Bound states of a network with nine attractive vertices and one lead

The wires are AB, AD, BC, BE, CF, DG, GH, GM, HI, HK, IJ, KL, KM of length 1. A half-infinite lead starts at E. A continuous ψ has the energy ∫ψ′² + Σαψ(vertex)², with α = −1 at A, B, D, E, G, H, I, K and L; α = 0 at F and J; α = 2 at C and M. Count the levels λ = −κ² below the continuum, and bound them.

Bounds on λ and κ are rounded outwards (lower ones down, upper ones up), and for the supersolution κ coth κℓ is rounded down and κ/sinh κℓ up. Percentages and factors come from the printed bounds, and are rounded up.

For given vertex values, named after the vertices, the least energy is approached with ψ linear on the wires and nearly constant on the leads:

A² + 2B² + 4C² + D² + F² + 2G² + 2H² + I² + J² + 2K² + 4M² − 2AB − 2AD − 2BC − 2BE − 2CF − 2DG − 2GH − 2GM − 2HI − 2HK − 2IJ − 2KL − 2KM
= (F − C)² + 3(C − B/3)² + (J − I)² + (A − B − D)² + (2/3)(B − 3D/2 − 3E/2)² − (3/2)(E + D)² + 4(M − G/4 − K/4)² + (7/4)(G − 4D/7 − 4H/7 − K/7)² − (4/7)(D + H + K/4)² + 2(H − I/2 − K/2)² − (1/2)(I + K)² + (7/4)(K − 4L/7)² − (4/7)L².

With four negative squares, there are exactly four negative levels.

Cutting every wire at its midpoint lowers all levels, and forcing ψ = 0 at a vertex's neighbours raises the lowest. Either way, each attractive vertex is left at the centre of a star, whose κ solves one equation.

vertex | cut star | pinned star
A, D, I | κ[2 tanh(κ/2)] = 1, κ ≤ 1.044 | unbound: Σ1/ℓ = 2 ≥ 1
B, G, H, K | κ[3 tanh(κ/2)] = 1, κ ≤ 0.84 | unbound: Σ1/ℓ = 3 ≥ 1
E | κ[1 + tanh(κ/2)] = 1, κ ≤ 0.739 | unbound: Σ1/ℓ = 1 ≥ 1
L | κ[tanh(κ/2)] = 1, κ ≤ 1.544 | unbound: Σ1/ℓ = 1 ≥ 1

So λ₁ ≥ −2.39. No pinned star binds, though the network does.

For given vertex values, the least energy plus κ²∫ψ² is a quadratic form. Its matrix Q has the diagonal α + κ×(leads) + Σκ coth κℓ and the off-diagonals −κ/sinh κℓ. At κ = 1.01, (κ coth κℓ, κ/sinh κℓ) is (1.318, 0.849) for ℓ = 1. Rounded down and applied to (6, 3, 1, 7, 2, 1, 7, 11, 9, 6, 22, 59, 6), Q gives

A: 1.636×6 − 0.849×(3 + 7) = 1.326
B: 2.954×3 − 0.849×(6 + 1 + 2) = 1.221
C: 4.636×1 − 0.849×(3 + 1) = 1.24
D: 1.636×7 − 0.849×(6 + 7) = 0.415
E: 1.328×2 − 0.849×3 = 0.109
F: 1.318×1 − 0.849×1 = 0.469
G: 2.954×7 − 0.849×(7 + 11 + 6) = 0.302
H: 2.954×11 − 0.849×(7 + 9 + 22) = 0.232
I: 1.636×9 − 0.849×(11 + 6) = 0.291
J: 1.318×6 − 0.849×9 = 0.267
K: 2.954×22 − 0.849×(11 + 59 + 6) = 0.464
L: 0.318×59 − 0.849×22 = 0.084
M: 4.636×6 − 0.849×(7 + 22) = 3.195

Such a positive vector with no negative row (a supersolution) makes Q positive semidefinite, so λ₁ ≥ −1.0201. In general Q has one negative pivot for each level below −κ². Take the pivots from A to M.

At κ = 0.998 they are 1.62, 2.49, 4.33, 1.09, 0.975, 1.14, 2.25, 2.61, 1.35, 0.773, 2.56, 0.029, 0.083, and at 0.997 the negative one is M's −0.084, so −0.9961 ≤ λ₁ ≤ −0.9940.
At κ = 0.775 they are 1.39, 1.98, 3.97, 0.596, 0.360, 0.936, 0.557, 1.10, 0.641, −0.090, 13.3, 0.131, 1.02, and at 0.774 the negative ones are J's −0.20 and M's −0.027, so −0.6007 ≤ λ₂ ≤ −0.5990.
At κ = 0.587 they are 1.22, 1.61, 3.67, 0.115, −2.05, 0.948, 2.46, 1.97, 0.773, −0.043, 8.70, 0.0097, 1.83, and at 0.586 the negative ones are E's −2.1, J's −0.046 and M's −1.5, so −0.3446 ≤ λ₃ ≤ −0.3433.
At κ = 0.282 they are 1.05, 1.15, 3.21, −0.809, 0.476, 0.793, 0.119, −6.12, 1.21, 0.223, 2.14, −0.428, 0.199, and at 0.281 the negative ones are D's −0.81, H's −7.0, L's −0.43 and M's −0.0093, so −0.07953 ≤ λ₄ ≤ −0.07896.

Against those upper bounds, κ² of the deepest cut stars overstates the binding energies by at most a factor of 2.4, 82%, a factor of 3.2 and a factor of 14, and the supersolution, with κ set just above the numerical ground state's, overstates the first by at most 2.7%.

With R the inverse of the zero-energy form's matrix, changing one α by −1/Rᵥᵥ makes that form singular, and a level passes through zero.

vertex | α | Rᵥᵥ | the count becomes
A | −1 | −3/4 | 3 for α ≥ 1/3
B | −1 | 0 | 4 for every α
C | 2 | 1/3 | 5 for α < −1
D | −1 | −7/4 | 3 for α ≥ −3/7 ≈ −0.429
E | −1 | −29/12 | 3 for α ≥ −17/29 ≈ −0.586
F | 0 | 4/3 | 5 for α < −3/4
G | −1 | 0 | 4 for every α
H | −1 | 0 | 4 for every α
I | −1 | −2 | 3 for α ≥ −1/2
J | 0 | −1 | 3 for α ≥ 1
K | −1 | 0 | 4 for every α
L | −1 | −7/4 | 3 for α ≥ −3/7 ≈ −0.429
M | 2 | 1/4 | 5 for α < −2